Cutting a C₁₄H₁₂ dication with two hexagons into fragments: lower bounds in the extended Hubbard model

The neutral parent is C₁₄H₁₂, with the SMILES [CH2]C(=C)c1cccc2cc([CH2])ccc12. Its 14 carbons, numbered in that order, have one π orbital each, and the 15 bonds are 1–2–3, 4–5–…–11, 12–13–14, 2–4, 4–14, 8–14 and 10–12. The Hamiltonian is H = −t Σ hᵢⱼ + U Σ nᵢ↑nᵢ↓ + V Σ (nᵢ − 1)(nⱼ − 1), where hᵢⱼ = Σσ (c†ᵢσ cⱼσ + h.c.) hops along a bond. Here t = 1, U = 6 and V = 1.5 on the bonds, so energies are in units of t.

We bound E₀, the lowest energy of this finite lattice model with 12 π electrons, using interacting pieces of at most six atoms.

Bounds are rounded outwards (lower ones down, upper ones up). Gaps and percentages come from the printed numbers.

From above, the best determinant found, with Sᶻ = 1, gives −8.195 and a matrix-product state of bond dimension 200 gives E₀ ≤ −10.096, with a hopping energy of −13.9. For a lower bound, put xᵢ = nᵢ − 1 and qᵢ = xᵢ²/2. Since Σxᵢ = −2, the on-site terms equal 6Σqᵢ − 6, and any multiple μ(Σxᵢ + 2) can be subtracted. If H is cut into pieces, E₀ is at least the sum of their lowest eigenvalues, each taken over all electron numbers N and spins S (Anderson's bound).

Start with the bonds. Each term is shared equally among those of the 15 pieces that contain it. Here μ = −3.6, which leaves a constant of 1.2. Like pieces share a row.

piece | how many | N, S | energy ≥
−h₁₂ + 6q₁ + 2q₂ + 3.6x₁ + 1.2x₂ + 1.5x₁x₂ | 3 | 2, 0 | −1.535
−h₂₄ + 2(q₂ + q₄) + 1.2(x₂ + x₄) + 1.5x₂x₄ | 3 | 2, 0 | −1.766
−h₄₅ + 2q₄ + 3q₅ + 1.2x₄ + 1.8x₅ + 1.5x₄x₅ | 6 | 2, 0 | −1.615
−h₅₆ + 3(q₅ + q₆) + 1.8(x₅ + x₆) + 1.5x₅x₆ | 3 | 2, 0 | −1.387

So E₀ ≥ 1.2 − 3×1.535 − 3×1.766 − 6×1.615 − 3×1.387 = −22.554. The pieces' ground states disagree: ⟨q₅⟩ is 0.162 in {5, 6} but 0.203 in {4, 5} (the symmetry-averaged trial state has 0.146). Moving a little of a term to the piece where it contributes the higher energy raises the sum.

The next table tunes the shares, then adds a free-electron piece that spans the whole graph (its minimum is −Σ|one-electron levels|), and then lets overlapping pieces trade terms Sᵢ·Sⱼ, xᵢxⱼ and longer hops that cancel in the sum. Each entry has its own tuned μ. A piece that lies inside a larger one is dropped. A linking piece is a bond that those rings miss, with its neighbours if that makes at most six.

pieces | how many | atoms in each | equal | tuned | free piece | trades | gap/hopping energy | seconds
bonds | 15 | 2 | −22.38 | −22.10 | −15.94 | −15.94 | 42% | 2.6
stars (an atom and its neighbours) | 11 | 3–4 | −14.01 | −12.20 | −12.20 | −12.02 | 14% | 4.8
connected triples | 21 | 3 | −16.09 | −14.71 | −14.01 | −13.46 | 24% | 6.1
hexagons with linking pieces | 4 | 4–6 | −12.29 | −11.60 | −11.57 | −11.44 | 9.7% | 18
connected sets of four | 32 | 4 | −15.47 | −11.94 | −11.94 | −11.78 | 12% | 35
bonds with all their neighbours | 12 | 4–6 | −13.75 | −11.44 | −11.44 | −11.28 | 8.5% | 40

For the bonds with all their neighbours, the three steps remove 63%, 0% and 4% of the equal shares' gap.

Here is a whole certificate on the hexagons with linking pieces, with the shares from the column “tuned” rounded. Here μ = −2.1, which leaves a constant of −1.8. A piece's slack is its mean in the trial state less its bound.

piece | copies | N, S | energy ≥ | slack
−(h₁₂ + h₂₃ + h₂₄) − 0.4(h₄₅ + h₄,₁₄) + 6(q₁ + q₂ + q₃) + 4q₄ + 0.7q₅ + 0.8q₁₄ + 2.1(x₁ + x₂ + x₃) + 1.2x₄ + 0.2x₅ + 0.3x₁₄ + 1.5(x₁x₂ + x₂x₃ + x₂x₄) + 0.7x₄x₅ + 0.9x₄x₁₄ | 1 | 6, 0 | −2.197 | 0.250
−0.6(h₄₅ + h₄,₁₄) − (h₅₆ + h₆₇ + h₇₈) − 0.4h₈,₁₄ + 2q₄ + 5.3q₅ + 6(q₆ + q₇) + 2.9q₈ + 1.9q₁₄ + 0.9x₄ + 1.9x₅ + 2.1(x₆ + x₇) + 1.1x₈ + 0.7x₁₄ + 0.8x₄x₅ + 0.6x₄x₁₄ + 1.5(x₅x₆ + x₆x₇ + x₇x₈) + 0.7x₈x₁₄ | 1 | 5, 1/2 | −3.139 | 0.579
−(h₈₉ + h₁₂,₁₃ + h₁₃,₁₄) − 0.6h₈,₁₄ − 0.5(h₉,₁₀ + h₁₀,₁₂) + 3.1q₈ + 5.6q₉ + 1.4q₁₀ + 5q₁₂ + 6q₁₃ + 3.3q₁₄ + x₈ + 1.9x₉ + 0.5x₁₀ + 1.7x₁₂ + 2.1x₁₃ + 1.1x₁₄ + 1.5(x₈x₉ + x₁₂x₁₃ + x₁₃x₁₄) + 0.8x₈x₁₄ + 0.9x₉x₁₀ + 0.7x₁₀x₁₂ | 1 | 6, 0 | −3.209 | 0.628
−0.5(h₉,₁₀ + h₁₀,₁₂) − h₁₀,₁₁ + 0.4q₉ + 4.6q₁₀ + 6q₁₁ + q₁₂ + 0.2x₉ + 1.6x₁₀ + 2.1x₁₁ + 0.4x₁₂ + 0.6x₉x₁₀ + 1.5x₁₀x₁₁ + 0.8x₁₀x₁₂ | 1 | 3, 1/2 | −1.345 | 0.136

So E₀ ≥ −1.8 − 2.197 − 3.139 − 3.209 − 1.345 = −11.690. The slacks add up to 1.593, which is this certificate's gap up to rounding, and 39% of that lies in the piece on {8, 9, 10, 12, 13, 14}. The best entry in the table of all the cuts gives −11.28 ≤ E₀ ≤ −10.096.